Diffusion coefficient of a generalized exclusion process with up to 2 particles a site

Each site of an infinite chain holds 0 to 2 particles. Strings of adjacent sites change at these rates:
10 ⇌ 01: 4 both ways
11 ⇌ 02: 1 forward, 2 back
20 ⇌ 11: 2 forward, 1 back
21 ⇌ 12: 2 both ways
In equilibrium the sites are independent, and 0, 1, 2 have probabilities 1/5, 2/5, 2/5. Particles are conserved, so there is no gap: if nothing else is conserved, hydrodynamics predicts that a wave of small wave number k relaxes at the rate Dk². Bound the Green–Kubo coefficient D.

Bounds are rounded outwards (lower ones down, upper ones up). Percentages come from the printed bounds, and the one after “at least” is rounded down.

The density is 6/5, and the particle number's variance per site is χ = 14/25. By the Varadhan–Spohn formula, Dχ is the infimum of ΣPc(d + δG)². The sum is over the forward moves, of probability P, rate c and particle displacement d, and δG is the change in any weighted count G of local patterns. G = 0 gives Dχ ≤ (2/25)(4) + (4/25) + (2/25)(2) + (4/25)(2) = 24/25, so D ≤ 12/7.

Upper bounds. Let N count a pattern, with * for any site. Scaling one count optimally removes b²/A, where b = ΣPc·d·δG and A = ΣPc·δG². For G = N(12) − N(21), the flux Pc splits by (d, δG) as (1, −1): 96/625, (1, 0): 288/625, (1, 1): 176/625, (1, 2): 8/125. The distinct gains from a pattern of up to 3 sites that contains no 0, alone or less its mirror image:
G | b | A | D ≤
N(12) | 16/125 | 272/625 | 1.648
N(112) | 32/625 | 0.3308 | 1.701
N(122) | 32/625 | 0.2232 | 1.694
N(12) − N(21) | 32/125 | 432/625 | 1.545
N(112) − N(211) | 64/625 | 0.3256 | 1.657
N(122) − N(221) | 64/625 | 0.2949 | 1.651
Together, N(12) − N(21) and N(1*2) − N(2*1) have A = [[432,−128], [−128,480]]/625 and b = (32/125, 0). The weights −A⁻¹b = (−150/373, −40/373) remove b·A⁻¹b, and give D ≤ 1.531.

Lower bounds. Take other reversible rates a, of either sign, on the same moves, such that forward minus backward rates in a window equal h(window less its last site) − h(window less its first). Then ΣPa·δG = 0 for every G, and Cauchy–Schwarz gives Dχ ≥ (ΣPad)²/Σ(Pa²/c).
With each rule padded to 2 sites, take a = 1 for 10→01, 1 for 11→02, 2 for 20→11, 1 for 21→12. Then h = [1] + 2[2], where brackets test a pattern. So Dχ ≥ (14/25)²/(21/50), and D ≥ 4/3.
With each rule padded to 4 sites, take a = 12 for 0100→0010, 14 for 0101→0011, 10 for 0102→0012, 14 for 1100→1010, 16 for 1101→1011, 12 for 1102→1012, 10 for 2100→2010, 12 for 2101→2011, 8 for 2102→2012, 5 for 0110→0020, 7 for 0111→0021, 8 for 0112→0022, 4 for 1110→1020, 6 for 1111→1021, 7 for 1112→1022, 2 for 2110→2020, 4 for 2111→2021, 5 for 2112→2022, 10 for 0200→0110, 8 for 0201→0111, 4 for 0202→0112, 14 for 1200→1110, 12 for 1201→1111, 8 for 1202→1112, 16 for 2200→2110, 14 for 2201→2111, 10 for 2202→2112, 4 for 0210→0120, 6 for 0211→0121, 6 for 0212→0122, 6 for 1210→1120, 8 for 1211→1121, 8 for 1212→1122, 6 for 2210→2120, 8 for 2211→2121, 8 for 2212→2122. Then h = 12[*1*] + 2[*11] − 2[*12] + 10[*2*] + 4[*21] + 6[*22] − 2[1*1] + 2[1*2] + 2[11*] − 3[111] − 6[112] + 4[12*] − 6[122] + 2[2*1] + 6[2*2] − 2[21*] − 6[211] − 6[212] + 6[22*] − 6[221] − 12[222]. So Dχ ≥ (96/25)²/(10896/625), and D ≥ 1.510.

Optimizing over all patterns, or all such rates, within a window:
sites | independent choices of a | D ≥ | D ≤ | seconds
2 | 2 | 1.333 | 1.545 | 0.01
3 | 2 | 1.333 | 1.5298 | 0.01
4 | 8 | 1.511 | 1.5280 | 0.09
5 | 16 | 1.516 | 1.5277 | 0.9
6 | 54 | 1.5254 | – | 0.6

So 1.5254 ≤ D ≤ 1.5277, a width of 0.15% of the upper bound. The uncorrelated estimate G = 0 is too high by at least 12%. With the same rates at other densities (a on 5 sites, G on 4):
density | bound from G = 0 | D ≥ | D ≤
22/101 | 3.059 | 3.003 | 3.009
10/17 | 2.261 | 2.080 | 2.097
42/25 | 1.678 | 1.605 | 1.608
342/181 | 1.830 | 1.815 | 1.817